When does a Dirac level dive? Critical couplings of the softened Coulomb field 1/√(r² + r) in two dimensions

In the continuum in two dimensions (ħ = c = 1, unit mass), the radial Dirac equations are G′ + κG/r = (1 + E − V)F and F′ − κF/r = (1 − E + V)G. Here V = −ζf, with f = 1/√(r² + r). For κ = −1/2, 1/2 and −3/2, bound the ζ at which the lowest level reaches the lower continuum, E = −1. Errors are relative to that ζ.

Bounds are rounded outwards (lower ones down, upper ones up). Errors come from the printed numbers.

At E = −1, eliminating F leaves the form ∫[(G′ + κG/r)²/(ζf) + (2 − ζf)G²] dr, which is positive until the level dives. Completing the square with any y(r) gives ζ ≥ inf L, where L = (2 + y′ − 2κy/r)/((1 + y²)f). Setting the form to zero for a trial G, with averages in G², gives ζ ≤ (1 + √(1 + PK))/P, with P = ⟨f⟩ and K = ⟨(G′/G + κ/r)²/f⟩. From a simple start, and with coefficients from convex optimization, each step adds the term that does best and can be rounded and proved in interval arithmetic, with near ties going to the shorter formula. A few of the others, picked by rank, are compared with it, using unrounded and uncertified optima. The tables give L at a few radii, the lower bound's error, and the time to round and prove it. Errors are measured from the middle of a validated node count's interval.

Take κ = −1/2.
1. With y = 0.6, L = (2 + 0.6/r)/(1.36f) ≥ 1.8, tightest at r ≈ 0.21.
2. Adding ln(1 + 5r) removes 91% of the error. That gain would be 95% as large with r/(0.5 + r) and 55% with r/(0.25 + r²). With y = 0.24 + 0.48 ln(1 + 5r), y′ + y/r = 0.24/r + 0.48(ln(1 + 5r)/r + 5/(1 + 5r)) and L ≥ 2.209, tightest at r ≈ 0.071 and 0.61.
3. Adding r e^(−10r) removes 58% of the error. That gain would be 94% as large with r/√(0.0025 + r²) and 21% with r/(0.04 + r²). With y = 0.17 + 0.528 ln(1 + 5r) + 0.96r e^(−10r), y′ + y/r = 0.17/r + 0.528(ln(1 + 5r)/r + 5/(1 + 5r)) + 1.92(1 − 5r)e^(−10r) and L ≥ 2.233, tightest at r ≈ 0.039, 0.20 and 0.83.
4. Adding 1/(0.01 + r) removes 53% of the error. That gain would be 64% as large with r/(0.0001 + r²) and 8.7% with r/(0.01 + r²). With y = 0.19 + 0.5095 ln(1 + 5r) + 0.71r e^(−10r) − 0.0015/(0.01 + r), y′ + y/r = 0.19/r + 0.5095(ln(1 + 5r)/r + 5/(1 + 5r)) + 1.42(1 − 5r)e^(−10r) − 0.15/(r(1 + 100r)²) and L ≥ 2.2421, tightest at r ≈ 0.040, 0.21 and 0.71.
A node count gives 2.25017 < ζ < 2.25018.
step | L(0.01) | L(0.094) | L(0.29) | L(0.71) | L(2) | error | time
1 | 4.58 | 1.98 | 1.83 | 2.31 | 4.14 | 20% | 9 ms
2 | 2.878 | 2.215 | 2.233 | 2.214 | 2.432 | 1.8% | 40 ms
3 | 2.483 | 2.244 | 2.239 | 2.237 | 2.366 | 0.76% | 0.1 s
4 | 2.3007 | 2.2484 | 2.2444 | 2.2424 | 2.406 | 0.36% | 0.2 s
G = √r e^(−2.2r) has P ≈ 1.62736 and K = ⟨2.2²/f⟩ ≈ 3.81800, so ζ ≤ 2.265 (0.66%).

Take κ = 1/2.
1. With y = −0.6, L = (2 + 0.6/r)/(1.36f) ≥ 1.8, tightest at r ≈ 0.21.
2. Adding 1/(0.2 + r) removes 84% of the error. That gain would be 97% as large with r/(0.1 + r). With y = 0.6 − 0.51/(0.2 + r), y′ − y/r = −0.6/r + 2.55(1 + 10r)/(r(1 + 5r)²) and L ≥ 2.79, tightest at r ≈ 0.091 and 0.59.
3. Adding r/(0.01 + r²) removes 54% of the error. That gain would be 99% as large with r e^(−10r). With y = 0.71 − 0.73/(0.2 + r) + 0.098r/(0.01 + r²), y′ − y/r = −0.71/r + 3.65(1 + 10r)/(r(1 + 5r)²) − 1960r²/(1 + 100r²)² and L ≥ 2.894, tightest at r ≈ 0.038, 0.18 and 0.64.
A node count gives 2.98293 < ζ < 2.98294.
step | L(0.01) | L(0.085) | L(0.28) | L(0.72) | L(2) | error | time
1 | 4.58 | 2.02 | 1.82 | 2.32 | 4.14 | 40% | 10 ms
2 | 4.54 | 2.80 | 2.89 | 2.82 | 4.14 | 6.5% | 50 ms
3 | 3.649 | 2.961 | 2.919 | 2.902 | 3.963 | 3.0% | 0.2 s
G = r^(3/2) e^(−3.5r) has P ≈ 1.20964 and K = ⟨(2/r − 3.5)²/f⟩ ≈ 5.48396, so ζ ≤ 3.12 (4.6%). G = r^(3/2) e^(−5.1√r) has P ≈ 1.20092 and K = ⟨(2/r − 2.55/√r)²/f⟩ ≈ 4.74851, so ζ ≤ 2.9885 (0.19%).

Take κ = −3/2.
1. With y = 0.7, L = (2 + 2.1/r)/(1.49f) ≥ 3.6, tightest at r ≈ 0.52.
2. Adding 1/(1 + r) removes 93% of the error. That gain would be 99.7% as large with ln(1 + 5r). With y = 1.55 − 1.32/(1 + r), y′ + 3y/r = 4.65/r − 1.32(3 + 2r)/(r(1 + r)²) and L ≥ 3.937, tightest at r ≈ 0.20 and 0.80.
3. Adding √r removes 79% of the error. That gain would be 72% as large with r/(1 + r²). With y = 0.4 − 0.295/(1 + r) + 0.6686√r, y′ + 3y/r = 1.2/r − 0.295(3 + 2r)/(r(1 + r)²) + 2.3401/√r and L ≥ 3.9563, tightest at r ≈ 0.30 and 1.1.
A node count gives 3.96130 < ζ < 3.96131.
step | L(0.1) | L(0.28) | L(0.57) | L(1.1) | L(2) | error | time
1 | 5.12 | 3.82 | 3.61 | 3.99 | 5.01 | 9.1% | 9 ms
2 | 4.016 | 3.945 | 3.945 | 3.956 | 4.183 | 0.61% | 60 ms
3 | 4.0347 | 3.9565 | 3.9588 | 3.9564 | 3.9682 | 0.13% | 70 ms
G = r^(3/2) e^(−2.8r) has P ≈ 1.04318 and K = ⟨2.8²/f⟩ ≈ 8.58044, so ζ ≤ 3.983 (0.55%). G = r^(5/2) e^(−7.2√r) has P ≈ 1.04207 and K = ⟨(1/r − 3.6/√r)²/f⟩ ≈ 8.46300, so ζ ≤ 3.9667 (0.14%).

The local and trial bounds alone prove that κ = −1/2 dives before κ = 1/2, and prove that κ = 1/2 dives before κ = −3/2.